Choosing moments to bound the energy of a seven-site cluster with 14 bonds in the Hubbard model

The seven sites have one orbital each, and the 14 bonds are 1–2–…–7, 1–7, 2–4, 2–5, 2–6, 3–7, 4–6, 4–7 and 5–7. The Hamiltonian is H = −t Σ hᵢⱼ + U Σ nᵢ↑nᵢ↓, where hᵢⱼ = Σσ (c†ᵢσ cⱼσ + h.c.) hops along a bond. Here t = 1 and U = 2, so energies are in units of t.

E₀ is the lowest energy of this finite lattice model with four electrons. Which of nine families of constraints raise a lower bound on it most cheaply?

Bounds are rounded outwards (lower ones down, upper ones up), and in the table of candidates, shares between 1.5% and 2% are rounded down. Unless stated otherwise, gaps and percentages come from the printed numbers.

The one-electron levels are −4.228, −0.517, −0.254, 0, 1, 1.370 and 2.629, so four free electrons close a shell below a gap of 0.263, at a total of −9.49. With the interaction, the best determinant found, which breaks spin symmetry with |n↑ − n↓| up to 0.78, gives E₀ ≤ −8.5578, and a Lanczos vector of spin 0 over 441 determinants gives E₀ ≤ −8.6850. Their difference, 0.1272, serves as the correlation energy.

A ground state makes the matrix ⟨A†B⟩ positive semidefinite for A, B in any list of operators, and has ⟨A†(Σnᵢ − 4)⟩ = 0, so the least ⟨H⟩ under these conditions is a lower bound. The first list has 1, cᵢσ, nᵢ, nᵢ↑nᵢ↓, cᵢ↑cᵢ↓, the spins Sᵢ and their adjoints. Averaging over spin rotations and the four permutations of the sites that preserve H leaves 92 unknown moments, and the bound is −9.4914, which up to rounding is no better than dropping the interaction. No state has the optimal moments found. They make site 1 empty, single and double with probabilities p₀ = 0.017, p₁ = 0.983 and p₂ = 0.000, for which Cauchy–Schwarz limits √(⟨h₁₂⟩² + ⟨h₁₇⟩²) to √(8p₁)(√p₀ + √p₂) = 0.37, yet they have √(0.794² + 0.794²) = 1.12.

At site 3 the equations of motion are
  [c₃↑, H] = −c₂↑ − c₄↑ − c₇↑ + 2n₃↓c₃↑,
  [n₃↓c₃↑, H] = 2n₃↓c₃↑ − (n₃↓c₂↑ − S⁻₃c₂↓ + c†₂↓c₃↑c₃↓) − (n₃↓c₄↑ − S⁻₃c₄↓ + c†₄↓c₃↑c₃↓) − (n₃↓c₇↑ − S⁻₃c₇↓ + c†₇↓c₃↑c₃↓).
They suggest some of these nine candidates, each taken together with adjoints, spin-rotated images and i ↔ j:
- Hubbard operators: nᵢ↓cᵢ↑ on the 7 sites
- bond hops: c†ᵢσ cⱼσ′ on the 14 bonds
- bond pairs: cᵢσ cⱼσ′ on the 14 bonds
- spin-dressed electrons: Sᶻᵢcⱼ↑ + S⁻ᵢcⱼ↓ on the 14 bonds
- charge-dressed electrons: nᵢcⱼ↑ on the 14 bonds
- electron triples: cᵢ↑cᵢ↓cⱼ↑ on the 14 bonds
- exchange operators: Sᵢ·Sⱼ on the 14 bonds
- distant spin dressings: Sᶻᵢcₖ↑ + S⁻ᵢcₖ↓ on the 7 pairs i, k two bonds apart
- two-site density matrices: ρ ⪰ 0 on the 14 bonds

Each round tries every candidate left. The table gives the share of the remaining gap that it closes, and in brackets the moments that it adds. Of those that close at least 2% and a third of the round's largest share, the best per added moment is kept. A row ends when its family is kept. We stop after six rounds. Figures for sets whose bounds aren't printed use unrounded values.

candidate | round 1 | round 2 | round 3 | round 4 | round 5 | round 6
Hubbard operators | 58% (34)
bond hops | 48% (178) | 28% (165) | 27% (143) | 5% (100) | 6% (67)
bond pairs | 15% (107) | 10% (94) | 16% (94) | 0% (75) | 0.2% (56) | 3% (25)
spin-dressed electrons | 0% (184) | 70% (198) | 75% (263)
charge-dressed electrons | 10% (174) | 42% (188) | 41% (281) | 39% (303)
electron triples | 0% (182) | 0% (168) | 0.2% (168) | 0% (149) | 0.2% (130) | 0.3% (120)
exchange operators | 0% (81) | 0% (81) | 1% (77) | 3% (53) | 2% (53) | 4% (53)
distant spin dressings | 0% (83) | 69% (95)
two-site density matrices | 28% (20) | 18% (0) | 19% (0) | 6% (0) | 0.2% (0) | 1.5% (0)

round | added | moments | largest block | seconds for the kept set | E₀ ≥ | gap/correlation energy
1 | Hubbard operators | 126 | 10 | 0.03 | −9.0234 | 266%
2 | distant spin dressings | 221 | 19 | 0.1 | −8.7885 | 81%
3 | spin-dressed electrons | 484 | 32 | 0.2 | −8.7111 | 21%
4 | charge-dressed electrons | 787 | 45 | 0.8 | −8.7008 | 12%
5 | bond hops | 854 | 45 | 0.9 | −8.6999 | 12%
6 | bond pairs | 879 | 45 | 0.8 | −8.6995 | 11%

The spin-dressed electrons work together with the Hubbard operators: they raise the bound by under 0.001 in round 1, but by 0.238 in round 2. Once the Hubbard operators are in, the gain from bond hops falls from 0.385 to 0.096. Leaving one family out of the final set multiplies its gap by 7.8 (Hubbard operators), 3.6 (distant spin dressings), 2.7 (spin-dressed electrons), 1.44 (charge-dressed electrons), 1.09 (bond hops) and 1.03 (bond pairs).

Here are some uncertified moments of the optima found, beside the symmetry-averaged trial state's. Spin correlations are left out where the energy needn't fix them yet.

moment | round 1 | round 2 | round 6 | trial state
⟨n₁⟩ | 0.841 | 0.790 | 0.796 | 0.799
⟨n₂⟩ | 0.413 | 0.405 | 0.392 | 0.390
⟨n₃⟩ | 0.693 | 0.690 | 0.713 | 0.715
⟨n₄⟩ | 0.524 | 0.508 | 0.486 | 0.484
⟨n₅⟩ | 0.558 | 0.601 | 0.610 | 0.612
⟨n₁↑n₁↓⟩ | 0.011 | 0.023 | 0.025 | 0.026
⟨n₂↑n₂↓⟩ | 0.018 | 0.019 | 0.026 | 0.026
⟨n₃↑n₃↓⟩ | 0.014 | 0.030 | 0.035 | 0.035
⟨n₄↑n₄↓⟩ | 0.025 | 0.037 | 0.042 | 0.043
⟨n₅↑n₅↓⟩ | 0.018 | 0.049 | 0.059 | 0.062
⟨h₁₂⟩ | 0.676 | 0.650 | 0.620 | 0.617
⟨h₂₃⟩ | 0.615 | 0.624 | 0.692 | 0.696
⟨h₂₄⟩ | 0.654 | 0.670 | 0.686 | 0.687
⟨h₂₅⟩ | 0.501 | 0.489 | 0.466 | 0.464
⟨h₃₄⟩ | 0.721 | 0.641 | 0.480 | 0.464
⟨S₁·S₂⟩ | – | – | −0.033 | −0.032
⟨S₂·S₃⟩ | – | – | −0.058 | −0.060
⟨S₂·S₄⟩ | – | – | −0.048 | −0.048
⟨S₂·S₅⟩ | – | – | −0.024 | −0.023

The mean occupations per one-electron orbital, each rounded on its own, are:

level | round 1 | round 2 | round 6 | trial state
−4.228 | 1.996 | 1.987 | 1.982 | 1.981
−0.517 | 1.275 | 1.395 | 1.538 | 1.553
−0.254 | 0.683 | 0.571 | 0.438 | 0.428
0.000 | 0.046 | 0.023 | 0.010 | 0.005
1.000 | 0.000 | 0.019 | 0.020 | 0.019
1.370 | 0.001 | 0.003 | 0.009 | 0.010
2.629 | 0.000 | 0.001 | 0.003 | 0.004

With the multipliers checked in interval arithmetic, the families kept give −8.6995 ≤ E₀ ≤ −8.6850. For other values of U, here is the bracket with the first list and Hubbard operators, and the share of it that one more family closes.

U | −8 | −2 | 1 | 4 | 8 | 16
E₀ ≤ | −19.669 | −11.360 | −9.008 | −8.231 | −7.691 | −7.186
E₀ ≥ | −20.465 | −11.656 | −9.166 | −8.809 | −8.489 | −8.098
bond hops | 1% | 0.5% | 28% | 27% | 25% | 23%
bond pairs | 0% | 0% | 5% | 11% | 10% | 8%
spin-dressed electrons | 13% | 24% | 66% | 73% | 72% | 68%
charge-dressed electrons | 37% | 42% | 45% | 38% | 36% | 36%
electron triples | 0% | 0% | 0% | 0% | 0% | 0%
exchange operators | 0% | 0% | 0% | 0% | 0% | 0%
distant spin dressings | 22% | 44% | 71% | 68% | 67% | 61%
two-site density matrices | 5% | 1% | 12% | 22% | 22% | 19%